Closed-form bounds for a 16-site piece of the square lattice in the Hubbard model

The sites, with one orbital each, lie on a square grid:

 1   2   3   4
 5   6   7   8   9
10  11      12
13  14  15  16

The 21 nearest-neighbour bonds are 1–2–3–4, 5–6–7–8–9, 10–11, 13–14–15–16, 1–5, 2–6, 3–7, 4–8, 5–10, 6–11, 8–12, 10–13, 11–14 and 12–16. The Hamiltonian is H = −t Σ hᵢⱼ + U Σ nᵢ↑nᵢ↓, where hᵢⱼ = Σσ (c†ᵢσ cⱼσ + h.c.) hops along a bond. Here t = 1 and U = 12, so energies are in units of t.

We bracket E₀, the lowest energy of this finite lattice model with 16 electrons, from the bond graph and its spectrum. Working figures are rounded, while bounds come from interval arithmetic.

Bounds are rounded outwards (lower ones down, upper ones up), and working figures to the nearest. Gaps and percentages come from the printed bounds, and a percentage after “at least” is rounded down.

The graph is bipartite, with the nine sites 2, 4, 5, 7, 9, 11, 12, 13 and 15 on one sublattice and seven on the other, so by Lieb's theorem the ground state has spin 1. Its adjacency matrix A has two zero eigenvalues, and the others are ±x, where y = x² solves y⁷ − 21y⁶ + 161y⁵ − 569y⁴ + 968y³ − 774y² + 250y − 20 = 0. So x = 2.9164, 2.3048, 1.9464, 1.2320, 1.1016, 0.7394 and 0.3406. Dropping the repulsion gives E₀ ≥ −2Σx ≥ −21.163.

Langer and Mattis's bound splits H − 48 by spin, into two copies of Tσ + 3Σsᵢ(nᵢσ − ½), where Tσ is one spin's hopping and sᵢ = 2nᵢ,−σ − 1 = ±1 is conserved. With s the diagonal matrix of those signs, each is at least −½tr√(A² + 9 − 3(As + sA)). Changing sign on one sublattice reverses only the last term, so by concavity it can be dropped:
E₀ ≥ 48 − tr√(A² + 9) ≈ 48 − 2(4.1839 + 3.7831 + 3.5761 + 3.2431 + 3.1959 + 3.0898 + 3.0193) − 2×3 = −6.1824, and the certified bound is E₀ ≥ −6.183.

Counting closed walks avoids the eigenvalues. From tr A² = 42, Jensen's inequality gives E₀ ≥ 48 − 16√(21/8 + 9) ≥ −6.553. The graph has 21 bonds, 39 two-bond paths, 70 three-bond paths, 15 three-armed stars, five 4-cycles, 21 tailed 4-cycles and four 6-cycles, so tr A⁴ = 2×21 + 4×39 + 8×5 = 238 and tr A⁶ = 2×21 + 12×39 + 6×70 + 12×15 + 48×5 + 12×21 + 12×4 = 1650. The Gauss rule with these moments of y = x² has nodes at the roots of 511y² − 4101y + 3164, 0.865 and 7.161, with weights 11.527 and 4.473. It can only overestimate √(y + 9), whose fourth derivative is negative, so E₀ ≥ −6.187, which recovers 99% of the 0.370 that Jensen lost.

For upper bounds, let the two spins fill the negative levels of −A with opposite staggered potentials ±Δ. At Δ = 5.8, with ω = √(x² + Δ²), each eigenvalue ±x contributes −x²/ω to the hopping energy and Δ/ω to the total staggered moment.

x | eigenvalues | ω | x²/ω | Δ/ω
2.9164 | 2 | 6.4919 | 1.3102 | 0.8934
2.3048 | 2 | 6.2412 | 0.8511 | 0.9293
1.9464 | 2 | 6.1179 | 0.6192 | 0.9480
1.2320 | 2 | 5.9294 | 0.2560 | 0.9782
1.1016 | 2 | 5.9037 | 0.2056 | 0.9824
0.7394 | 2 | 5.8469 | 0.0935 | 0.9920
0.3406 | 2 | 5.8100 | 0.0200 | 0.9983
0.0000 | 2 | 5.8000 | 0.0000 | 1.0000

The hopping energy is −6.7112, and the moment per site is m = 0.96520. Each site's double occupancy is (1 − mᵢ²)/4, and uneven moments only lower the total, so this spin-density wave's repulsion is at most 48(1 − m²) ≈ 3.2827, and E₀ ≤ −3.428. A self-consistent unrestricted determinant reaches −3.433, with |n↑ − n↓| = 0.99 (9), 0.97 (1, 4, 12, 13, 15, 16), 0.96 (2, 3, 5, 7, 10, 11, 14) and 0.95 (6, 8) on the sites in brackets.

A product of singlets puts the two-electron ground state on 1–5, 3–7, 6–11, 8–9, 10–13, 12–16 and 14–15 (6 − √40 = −0.32456 each), and leaves one electron on each of sites 2 and 4. The other 14 bonds average to zero, so E₀ ≤ −2.271.

With the unrestricted determinant, −6.183 ≤ E₀ ≤ −3.433, a gap of 80% of that state's binding energy from separate sites. A matrix-product state of bond dimension 200 reaches −4.262, so at least 30% of that gap is on the upper side. Redoing the closed-form constructions at other U gives:

U | E₀ ≥ | ≤ spin-density wave | ≤ product of singlets | gap to the best of these
0.5 | −19.525 | −19.202 | −12.358 | 1.7%
1 | −18.096 | −17.275 | −10.930 | 4.8%
2 | −15.728 | −13.732 | −8.652 | 15%
4 | −12.317 | −8.999 | −5.798 | 37%
8 | −8.345 | −5.020 | −3.304 | 66%
16 | −4.864 | −2.594 | −1.723 | 88%